Interstitial ordering on the stretched diamond lattice, with V₁, V₂, V₃ and V₄

The infinite stretched diamond lattice has sites (0,0,0), (1,1,1), repeated with periods (2,2,0), (2,−2,0) and (2,0,2), with metric R² = x² + y² + 3z². Each site has an occupation n = 0 or 1, and H = Σ V nᵢnⱼ, counting each pair once, with couplings labelled by symmetry class. The particles model guest atoms in the octahedral holes of an anatase framework, ignoring any lower symmetry of the host.

class | R² | example | pairs per site
1 | 5 | (0,0,0) to (1,1,1) | 2
2 | 8 | (0,0,0) to (2,2,0) | 2
3 | 13 | (0,0,0) to (−3,1,1) | 4
4 | 16 | (0,0,0) to (2,0,2), Δz = ±2 | 4

Bound the least energy per site E₀ at each filling θ from 0 to 1/2, for (V₁, V₂, V₃, V₄) = (3, 2, −1, 1), (20, 15, 4, 3), (6, 5, 3, 2), (10, 1, 5, 2) and (10, 5, 1, 2).

With spatial averages θ = ⟨n⟩ and P = ⟨nᵢnⱼ⟩, the energy per site is E = 2V₁P₁ + 2V₂P₂ + 4V₃P₃ + 4V₄P₄. An inequality that holds in every state of a small cluster can be averaged over all the cluster's symmetry images. That makes it a linear constraint on these moments in any configuration, periodic or not. Below, a, b, c, … are the values on a cluster's sites, in order, and brackets give the classes of their pairs. Coexisting domains of two structures attain the chord between their points (θ, E). Kanamori's method proves a chord to be E₀ by writing E minus the chord as a sum of nonnegative terms.

For (3, 2, −1, 1), E = 6P₁ + 4P₂ − 4P₃ + 4P₄. A search of periodic cells suggests these structures, with moments (θ, P₁, P₂, P₃, P₄):
I: the empty lattice; (0, 0, 0, 0, 0); E = 0
II: particles only where 2x − y ≡ 0 mod 5 (10-site cell); (1/5, 0, 0, 1/10, 0); E = −2/5
III: particles only where y ≡ 0 mod 3 (6-site cell); (1/3, 0, 0, 1/6, 1/6); E = 0
IV: particles only where 2x + z ≡ 0, 2 mod 5 (10-site cell); (2/5, 1/10, 0, 1/5, 3/20); E = 2/5
V: particles only where x + y − z ≡ 0, 5 mod 8 (4-site cell); (1/2, 1/8, 1/4, 3/8, 1/4); E = 5/4

On the triangle a (0,0,0), b (2,2,0), c (3,−1,1) [ab in class 2; ac, bc in 3], the integer N = a+b−c has ⟨N⟩ = θ and ⟨N²⟩ = 3θ + 2P₂ − 4P₃, so N(N−1) ≥ 0 gives L₁ = θ + P₂ − 2P₃ ≥ 0.
Chord I–II is exact, as E + 2θ = 2L₁ + 6P₁ + 2P₂ + 4P₄ ≥ 0.
On the 5-site cluster a (0,0,0), b (2,2,0), c (1,1,1), d (2,0,2), e (0,2,2) [ac, bc, cd, ce in 1; ab, de in 2; ad, ae, bd, be in 4], N = a+b+c+d+e has ⟨N⟩ = 5θ and ⟨N²⟩ = 5θ + 8P₁ + 4P₂ + 8P₄, so (N−1)(N−2) ≥ 0 gives L₂ = 1 − 5θ + 4P₁ + 2P₂ + 4P₄ ≥ 0.
Chord II–III is exact, as E − (3θ − 1) = 2L₁ + L₂ + 2P₁ ≥ 0.
On the sites of L₂, N = a+b+2c+d+e has ⟨N⟩ = 6θ and ⟨N²⟩ = 8θ + 16P₁ + 4P₂ + 8P₄, so (N−2)(N−3) ≥ 0 gives L₃ = 3 − 11θ + 8P₁ + 2P₂ + 4P₄ ≥ 0.
Chord III–IV is exact, as E − (6θ − 2) = 2L₁ + (1/2)L₂ + (1/2)L₃ ≥ 0.
On the sites of L₂, N = a+b+c+d+e has ⟨N⟩ = 5θ and ⟨N²⟩ = 5θ + 8P₁ + 4P₂ + 8P₄, so (N−2)(N−3) ≥ 0 gives L₄ = 3 − 10θ + 4P₁ + 2P₂ + 4P₄ ≥ 0.
Chord IV–V is exact, as E − ((17/2)θ − 3) = 2L₁ + (1/2)L₃ + (1/2)L₄ ≥ 0.

So at chemical potential μ the ground state has θ = 1/5 for −2 < μ < 3, θ = 1/3 for 3 < μ < 6 and θ = 2/5 for 6 < μ < 17/2. A linear program at fixed θ also bounds E₀, starting from the range that the one-site moment leaves each term alone (Fréchet's inequalities). The table gives its bound at the θ of II, III, IV and V as larger clusters are admitted, and the worst gap there, relative to the 5/4 by which V beats a random arrangement with the same θ, which has E = 5/2.

θ | 1/5 | 1/3 | 2/5 | 1/2 | gap
each term alone (Fréchet) | −4/5 | −4/3 | −8/5 | −2 | 260%
plus L on ≤ 3 sites | −2/5 | −2/3 | −4/5 | −1 | 180%
plus L on ≤ 5 sites | −2/5 | 0 | 2/5 | 5/4 | 0

For (20, 15, 4, 3), E = 40P₁ + 30P₂ + 16P₃ + 12P₄. The candidates are:
I: θ = 0, E = 0
VI: particles only where 3x + z ≡ 0 mod 12 (12-site cell); (1/6, 0, 0, 0, 0); E = 0
VII: particles only where y ≡ 0 mod 4 (4-site cell); (1/4, 0, 0, 0, 1/8); E = 3/2
III: θ = 1/3, E = 14/3
IV: θ = 2/5, E = 9
VIII: particles only where y ≡ 0, 1 mod 4 (4-site cell); (1/2, 1/4, 0, 1/4, 1/4); E = 17

Chord I–VI is exact, as E = 40P₁ + 30P₂ + 16P₃ + 12P₄ ≥ 0.
On a (0,0,0), b (−2,2,0), c (−1,−1,1), d (1,1,1), e (−2,0,2), f (0,2,2) [ac, ad, ce, df in 1; ab, cd, ef in 2; bc, bd, cf, de in 3; ae, af, be, bf in 4], N = a+b+c+d+e+f has ⟨N⟩ = 6θ and ⟨N²⟩ = 6θ + 8P₁ + 6P₂ + 8P₃ + 8P₄, so (N−1)(N−2) ≥ 0 gives L₅ = 1 − 6θ + 4P₁ + 3P₂ + 4P₃ + 4P₄ ≥ 0.
Chord VI–VII is exact, as E − (18θ − 3) = 3L₅ + 28P₁ + 21P₂ + 4P₃ ≥ 0.
On the tetrahedron a (0,0,0), b (2,2,0), c (3,−1,1), d (1,1,1) [ad, bd in 1; ab, cd in 2; ac, bc in 3], N = a+b+c+d has ⟨N⟩ = 4θ and ⟨N²⟩ = 4θ + 4P₁ + 4P₂ + 4P₃, so (N−1)(N−2) ≥ 0 gives L₆ = 1 − 4θ + 2P₁ + 2P₂ + 2P₃ ≥ 0.
On a (0,0,0), b (−1,−1,1), c (1,1,1), d (2,0,2), e (0,2,2) [ab, ac, cd, ce in 1; bc, de in 2; bd, be in 3; ad, ae in 4], N = a+b+c+d+e has ⟨N⟩ = 5θ and ⟨N²⟩ = 5θ + 8P₁ + 4P₂ + 4P₃ + 4P₄, so (N−1)(N−2) ≥ 0 gives L₇ = 1 − 5θ + 4P₁ + 2P₂ + 2P₃ + 2P₄ ≥ 0.
Chord VII–III is exact, as E − (38θ − 8) = 2L₆ + 6L₇ + 12P₁ + 14P₂ ≥ 0.
Chord III–IV is exact, as E − (65θ − 17) = (8/3)L₁ + (4/3)L₂ + (5/3)L₃ + (32/3)L₆ ≥ 0.
On (0,0,0), (2,2,0), (1,1,1) [ac, bc in 1; ab in 2], (a+b+c−1)(a+b+c−2) ≥ 0 gives L₈ = 1 − 3θ + 2P₁ + P₂ ≥ 0.
Chord IV–VIII is exact, as E − (80θ − 23) = 3L₄ + 8L₆ + 6L₈ + 2P₂ ≥ 0.
So θ = 1/6 for 0 < μ < 18, θ = 1/4 for 18 < μ < 38, θ = 1/3 for 38 < μ < 65 and θ = 2/5 for 65 < μ < 80. At θ = 1/2 the linear program's bound, with Fréchet's inequalities always kept, drops from 17 to 31/2 without L₄, 13 without L₆ and 97/6 without L₈. No other single L matters there.

For (6, 5, 3, 2), E = 12P₁ + 10P₂ + 12P₃ + 8P₄. The candidates are:
I: θ = 0, E = 0
VI: θ = 1/6, E = 0
VII: θ = 1/4, E = 1
IX: particles only where 3y + 2z ≡ 0, 2, 5, 9 mod 12 (12-site cell); (1/3, 1/12, 0, 1/12, 1/12); E = 8/3
VIII: θ = 1/2, E = 8

Chord I–VI is exact, as E = 12P₁ + 10P₂ + 12P₃ + 8P₄ ≥ 0.
Chord VI–VII is exact, as E − (12θ − 2) = 2L₅ + 4P₁ + 4P₂ + 4P₃ ≥ 0.
Chord VII–IX is exact, as E − (20θ − 4) = 2L₅ + 2L₆ ≥ 0.
On the sites of L₅, N = a+b+c+d+e+f has ⟨N⟩ = 6θ and ⟨N²⟩ = 6θ + 8P₁ + 6P₂ + 8P₃ + 8P₄, so (N−2)(N−3) ≥ 0 gives L₉ = 3 − 12θ + 4P₁ + 3P₂ + 4P₃ + 4P₄ ≥ 0.
Chord IX–VIII is exact, as E − (32θ − 8) = 2L₆ + 2L₉ ≥ 0.
So θ = 1/6 for 0 < μ < 12, θ = 1/4 for 12 < μ < 20 and θ = 1/3 for 20 < μ < 32. At θ = 1/2 the linear program's bound drops from 8 to 7 without L₆ and 6 without L₉. No other single L matters there.

For (10, 1, 5, 2), E = 20P₁ + 2P₂ + 20P₃ + 8P₄. The candidates are:
I: θ = 0, E = 0
VI: θ = 1/6, E = 0
X: particles only where z ≡ 0 mod 3 (6-site cell); (1/3, 0, 1/3, 0, 0); E = 2/3
XI: particles only where x ≡ 0 mod 2 (2-site cell); (1/2, 0, 1/2, 0, 1/2); E = 5

Chord I–VI is exact, as E = 20P₁ + 2P₂ + 20P₃ + 8P₄ ≥ 0.
Chord VI–X is exact, as E − (4θ − 2/3) = (2/3)L₅ + (52/3)P₁ + (52/3)P₃ + (16/3)P₄ ≥ 0.
On (0,0,0), (−3,1,1), (0,2,2) [ab, bc in 3; ac in 4], (a+b+c−1)(a+b+c−2) ≥ 0 gives L₁₀ = 1 − 3θ + 2P₃ + P₄ ≥ 0.
On the tetrahedron a (−1,1,−1), b (0,0,0), c (2,2,0), d (1,1,1) [ab, bd, cd in 1; bc in 2; ac in 3; ad in 4], N = a+b+c+d has ⟨N⟩ = 4θ and ⟨N²⟩ = 4θ + 6P₁ + 2P₂ + 2P₃ + 2P₄, so (N−1)(N−2) ≥ 0 gives L₁₁ = 1 − 4θ + 3P₁ + P₂ + P₃ + P₄ ≥ 0.
Chord X–XI is exact, as E − (26θ − 8) = 6L₁₀ + 2L₁₁ + 14P₁ + 6P₃ ≥ 0.
So θ = 1/6 for 0 < μ < 4 and θ = 1/3 for 4 < μ < 26. At θ = 1/2 the linear program's bound drops from 5 to 19/4 without L₁₀. No other single L matters there.

For (10, 5, 1, 2), E = 20P₁ + 10P₂ + 4P₃ + 8P₄. The candidates are:
I: θ = 0, E = 0
VI: θ = 1/6, E = 0
XII: particles only where 2x + z ≡ 0 mod 5 (10-site cell); (1/5, 0, 0, 1/20, 0); E = 1/5
XIII: particles only where 3x + z ≡ 0 mod 8 (8-site cell); (1/4, 0, 0, 1/16, 1/16); E = 3/4
III: θ = 1/3, E = 2
IV: θ = 2/5, E = 4
VIII: θ = 1/2, E = 8

Chord I–VI is exact, as E = 20P₁ + 10P₂ + 4P₃ + 8P₄ ≥ 0.
Chord VI–XII is exact, as E − (6θ − 1) = L₅ + 16P₁ + 7P₂ + 4P₄ ≥ 0.
Chord XII–XIII is exact, as E − (11θ − 2) = L₂ + L₅ + 12P₁ + 5P₂ ≥ 0.
Chord XIII–III is exact, as E − (15θ − 3) = L₂ + 2L₇ + 8P₁ + 4P₂ ≥ 0.
Chord III–IV is exact, as E − (30θ − 8) = L₂ + L₃ + 2L₆ + 2L₈ ≥ 0.
On a cluster of 17 sites, optimized weights (not listed), checked on all 2¹⁷ states, give L₁₂ = 6 − 21θ + 10P₁ + 5P₂ + 4P₃ + 4P₄ ≥ 0.
Chord IV–VIII is exact, as E − (40θ − 12) = L₄ + 3L₈ + L₁₂ ≥ 0.
So θ = 1/6 for 0 < μ < 6, θ = 1/5 for 6 < μ < 11, θ = 1/4 for 11 < μ < 15, θ = 1/3 for 15 < μ < 30 and θ = 2/5 for 30 < μ < 40.

The searches whose results were kept took 0.9 s.